The order of the low levels of two electrons on three charges 2/3 (line with spacings R and 5R/4, R = 4 bohr)

Two electrons move in the continuum around fixed point charges: X(1), X(2) and X(3) lie on a line in that order, with spacings R and 5R/4, where R = 4. In atomic units Ĥ = h₁ + h₂ + 1/r₁₂, with h = −∇²/2 − (2/3)/r_X(1) − (2/3)/r_X(2) − (2/3)/r_X(3). Energies omit the Coulomb energy among the centres, (4/9)/4 + (4/9)/5 + (4/9)/9 ≈ 0.249. The point group is C∞v, of whose rotations about the z axis only multiples of 45° are used to sort the states. Levels are numbered 1¹Σ⁺, 2¹Σ⁺, … in each sector. How much of their order can be proved?

Bounds are rounded outwards (lower ones down, upper ones up). Gaps come from the printed numbers.

The states of h below −0.092 are counted by the eigenvalues above 1 of its Birman–Schwinger kernel. Expanding that in 1518 Sturmians, with a bound on the rest, shows that eigenvalue number 32 is at most 0.977, so there are only 31: 11×σ + 6×π + 3×δ + φ. Gaussian orbitals |i⟩ approximate those, and 3×π + 5×σ + δ more allow for correlation. Bounds on their residuals prove h ≥ Σ eᵢ|i⟩⟨i| − 0.092(1 − P), where P projects on all 44. These are the main ones used below, with their radius about the centre of charge, their mean inverse distance from each kind of centre (which shows where they sit) and their e:

orbital | √⟨r²⟩ | ⟨1/r_X(1)⟩ | ⟨1/r_X(2)⟩ | ⟨1/r_X(3)⟩ | e
1σ | 2.99 | 0.35 | 0.60 | 0.20 | −0.5395
2σ | 4.69 | 0.35 | 0.25 | 0.44 | −0.4423
3σ | 4.74 | 0.38 | 0.37 | 0.38 | −0.3859
1π | 4.96 | 0.20 | 0.26 | 0.17 | −0.2750

Without repulsion a configuration has its bare energy, the sum of its e. A state with an electron outside P is only known to lie above −0.5395 − 0.092 = −0.6315, a ceiling on every bound from these orbitals. Bazley's projection restores part of the repulsion: by Cauchy–Schwarz, 1/r₁₂ is at least the operator that is (Q r₁₂ Q)⁻¹ on a set Q of configurations and 0 elsewhere, so that replacement lowers every level. Here Q holds all 1936 products, and the true Ĥ in the same space gives upper bounds (32 s). Each gap is relative to the level's distance below the one-electron ion at −0.538.

level | leading configuration (uncertified) | its bare energy | lower | upper | gap
1¹Σ⁺ | (1σ)² 42% | −0.5395 − 0.5395 = −1.0790 | −0.827 | −0.823 | 1.4%
1³Σ⁺ | 1σ 2σ 84% | −0.5395 − 0.4423 = −0.9818 | −0.818 | −0.815 | 1.1%
2¹Σ⁺ | 1σ 2σ 53% | −0.5395 − 0.4423 = −0.9818 | −0.753 | −0.747 | 2.9%
2³Σ⁺ | 1σ 3σ 89% | −0.5395 − 0.3859 = −0.9254 | −0.726 | −0.721 | 2.7%
3¹Σ⁺ | (2σ)² 43% | −0.4423 − 0.4423 = −0.8846 | −0.701 | −0.696 | 3.2%
3³Σ⁺ | 2σ 3σ 85% | −0.4423 − 0.3859 = −0.8282 | −0.674 | −0.670 | 3.0%
1³Π | 1σ 1π 72% | −0.5395 − 0.2750 = −0.8145 | −0.640 | −0.637 | 3.0%

The same calculation puts every other level at −0.632 or above, so exactly 3·1 + 3·3 + 1·6 = 18 states lie lower, counting each level's spin and spatial degeneracy. The proved order is 1¹Σ⁺ < 1³Σ⁺ < 2¹Σ⁺ < 2³Σ⁺ < 3¹Σ⁺ < 3³Σ⁺ < 1³Π.

Separate Temple–Lehmann bounds with correlated Gaussians narrow 1¹Σ⁺ to [−0.8242174, −0.8241888] and 1³Σ⁺ to [−0.8155852, −0.8155736].

Where one configuration makes up at least half of both a triplet and a singlet of the same symmetry, the best of these enclosures test Hund's rule. The means are those of the pure configuration in each spin:

configuration | levels | ⟨r₁₂⟩ | ⟨1/r₁₂⟩ | singlet − triplet | lower level
1σ 2σ | 1³Σ⁺, 2¹Σ⁺ | 6.05, 4.48 | 0.191, 0.301 | [0.0625736, 0.0685852] | triplet